Lowest energy at 8 flux quanta per cell in a square lattice with plane group p4gm

A spinless charge in the infinite plane has H = (−i∇ − A)² + V, with

V = 0.4 C₁
C₁ = sin 2x sin y − sin x sin 2y

Lengths are in units of a/2π and energies of (2πħ/a)²/2m, for a square of side a. Reciprocal vectors G = (h, j) have integer entries, and |G|² = h² + j². The field B = curl A is uniform, and B times the cell's area is 2π × 8. Bound the bottom E₀ of the spectrum.

Bounds are rounded outwards (lower ones down, upper ones up) unless marked ≈, and the factors exp(−X/2) and √(1 − exp(−X)) below are rounded up. Percentages come from the printed numbers.

The cell's area is 4π², so B ≈ 1.2732395, and without V the Landau levels are (2n + 1)B. Term by term V ≥ −(0.4×2) = −0.8, and subdividing the cell proves V ≥ v = −0.616. Hence E₀ ≥ B + v ≥ 0.657. By the diamagnetic inequality, E₀ is also at least its value with no field, which plane waves put above −0.017. To mix the two, let K = (−i∇ − A)² ≥ B and write H = 0.9K + (0.1K + V). The bracket is at least the bottom of −0.1∇² + V, which plane waves put above −0.160. So E₀ ≥ 0.9B − 0.160 ≥ 0.985, better than either.

Let P project on the lowest Landau level. It turns a wave exp(iG·r) into exp(−X/2) times a unitary, with X = |G|²/2B. These are the waves of V and V²:

wave | G² | sum of coefficients' sizes ≤ | X | exp(−X/2) ≤
C₁ | 5 | 2 | 1.9635 | 0.375
C₂ = cos x cos y | 2 | 1 | 0.785 | 0.676
C₃ = cos 2x + cos 2y | 4 | 2 | 1.571 | 0.456
C₄ = cos 3x cos y + cos x cos 3y | 10 | 2 | 3.93 | 0.141
C₅ = cos 4x + cos 4y | 16 | 2 | 6.28 | 0.044
C₆ = cos 3x cos 3y | 18 | 1 | 7.07 | 0.030
C₇ = cos 4x cos 2y + cos 2x cos 4y | 20 | 2 | 7.85 | 0.020

So ‖PVP‖ ≤ 0.8×0.375 = 0.3. Each wave leaks out of the level with amplitude √(1 − exp(−X)), so the squared coupling to higher levels is at most (0.8×0.928)² ≤ 0.552. It's also at most ‖PV²P‖, and
V² = 0.08 − 0.08 C₂ − 0.04 C₃ + 0.08 C₄ − 0.04 C₅ − 0.08 C₆ + 0.04 C₇
makes that at most 0.08 + 0.08×0.676 + 0.08×0.456 + 0.16×0.141 + 0.08×0.044 + 0.08×0.03 + 0.08×0.02 ≤ 0.201. The two blocks of H are at least B − 0.3 ≥ 0.9732 and 3B + v ≥ 3.2037. The 2×2 matrix with that diagonal and squared coupling 0.201 gives E₀ ≥ 0.886, which is no improvement. From above, the level's Gaussian state damps each wave by exp(−X). Centred at (1/3, 4/3)π, where C₁ ≈ −1.5000, it gives E₀ ≤ 1.190.

The unitaries for (1, 0) and (0, 1) commute up to exp(±2πi × 1/8), so they reduce to 8×8 clock and shift matrices, times phases exp(iθ₁) and exp(iθ₂). Now let P keep N levels. At each θ, Ritz's method gives an upper bound. Any E < (2N + 1)B + v is a lower one if no eigenvalue falls below it on subtracting [PV²P − (PVP)²]/[(2N + 1)B + v − E] (Schur). The best state's energy is stationary in θ, so a grid of half-spacing δ misses it by at most ½Σ|V(G)|(|h| + |j|)²δ² ≈ 3.60δ², an allowance that the lower bounds include.

N | (2N + 1)B + v | E₀ ≥ | E₀ ≤ | width/(B − E₀) | allowance for θ | time
1 | 3.20 | 1.097 | 1.135 | 25% | 0.00019 | 0.6 s
2 | 5.75 | 1.117 | 1.135 | 12% | 0.00019 | 0.9 s
4 | 10.84 | 1.1211 | 1.1226 | 0.99% | 2.1×10⁻⁵ | 1.4 s
8 | 21.03 | 1.121261 | 1.121295 | 0.022% | 2.1×10⁻⁵ | 4.7 s
14 | 36.31 | 1.121261 | 1.121283 | 0.014% | 2.1×10⁻⁵ | 13 s

So 1.121261 ≤ E₀ ≤ 1.121283, and the lattice lowers the energy by between 0.151956 and 0.151979. The lowest level's upper bound alone finds 91% of the proved 0.151956. At other fields:

flux quanta | B | E₀ | B − E₀
0 | 0 | [−0.017, −0.016] | [0.016, 0.017]
4 | 0.6366 | [0.545, 0.546] | [0.090, 0.092]
8 | 1.2732395 | [1.121261, 1.121283] | [0.151956, 0.151979]
16 | 2.5465 | [2.288, 2.289] | [0.257, 0.259]